A nuclear rotor with a frozen quasiparticle at spin 25/2: bounds from sums of squares

A rigid core with rotational constants a_k = 4, 3, 12 carries a fixed angular momentum j = (0, 0, 11/2). Its energy is Σ a_k (S_k − j_k)², less the constant 363. On the 26 states of S = 25/2, with [S_x, S_y] = iS_z,
H = 4 S_x² + 3 S_y² + 12 S_z² − 132 S_z.
Bound the lowest eigenvalue E.

Bounds are rounded outwards (lower ones down, upper ones up). Gaps and percentages come from the printed numbers, unless stated otherwise.

A coherent state along the unit vector n has ⟨S_x²⟩ = 150 n_x² + 6.25, so ⟨H⟩ = 600 n_x² + 450 n_y² + 1800 n_z² − 1650 n_z + 118.75. At n = (0, √0.6279, 0.61), E ≤ 64.6. At the unrounded minimum the curvatures of ⟨H⟩/S are 24.00 and 135.3, so harmonic fluctuations would lower its 64.58 by (√135.3 − √24.00)²/4, to 53.25 (uncertified). With m the projection on the unrounded best n, the states m = 23/2 and 21/2 lie 79.7 and 159 above m = 25/2, and |⟨25/2|H|21/2⟩| ≈ 40.2. Mixing m ≥ 21/2 gives E ≤ 54.46, m ≥ 17/2 gives E ≤ 52.63, m ≥ 9/2 gives E ≤ 51.58 and m ≥ −7/2 gives E ≤ 51.56.

Berezin–Lieb. H is an integral over coherent-state projectors, which resolve the identity, of a function found by S_x → 13.5 n_x and S_x² → 13.5·14 n_x² − 6.75. So E is at least that function's minimum on the sphere. The function is 756 n_x² + 567 n_y² + 2268 n_z² − 1782 n_z − 128.25. Adding −567 (n² − 1) and completing squares, E ≥ −128.25 + 567 − 891²/1701 ≥ −28.0.

Real squares. Adding −3 times the Casimir S_x² + S_y² + S_z² = 168.75 gives H − 506.25 = S_x² + 9 S_z² − 132 S_z. Completing each square, E ≥ 506.25 − 66²/9 ≥ 22.2. Equality would need the sharp values S_x = 0 and S_z ≈ 7.33, against ΔS_x ΔS_y ≥ |⟨S_z⟩|/2 ≈ 3.665. Complex squares A†A, with A linear in the spin, could also use the commutators, but here the best of them give only 22.36.

Diagonalization gives E ≤ 51.444, which is about 13.1 below the best coherent state's 64.58. Gaps are shares of that 13.1. The harmonic estimate is too high by 14%. The best sums of squares of polynomials of degree d in the spin give these bounds, beside the (uncertified) moments of their dual solutions. Each row has its own certificate, which isn't printed.
d | operators | E ≥ | gap | ⟨S_x²⟩ | ⟨S_y²⟩ | ⟨S_z²⟩ | ⟨S_z⟩ | time
1 | 4 | 22.366 | 222% | 0.12 | 114.89 | 53.74 | 7.33 | 20 ms
2 | 9 | 50.411 | 7.9% | 17.02 | 95.15 | 56.58 | 7.44 | 50 ms
3 | 16 | 51.303 | 1.1% | 16.28 | 95.46 | 57.01 | 7.46 | 0.1 s
4 | 25 | 51.373 | 0.54% | 16.23 | 95.49 | 57.03 | 7.46 | 0.4 s
exact | – | 51.443 | – | 16.28 | 95.81 | 56.66 | 7.43 | –

For other spins, with the linear terms multiplied by S/12.5, the energy, that scale and each method's gap are below. The row S = 25/2 uses the figures above, and the others unrounded ones.
S | E ≤ | scale | Berezin–Lieb | real squares | d = 1 | d = 2
3 | 12.4 | 5.16 | 410% | 83% | 81% | 2.8%
6 | 26.7 | 7.67 | 518% | 159% | 158% | 8.1%
25/2 | 51.5 | 13.1 | 606% | 223% | 222% | 7.9%
25 | 73.8 | 25.7 | 596% | 232% | 232% | 4.0%
50 | 26.6 | 51.2 | 586% | 235% | 235% | 1.9%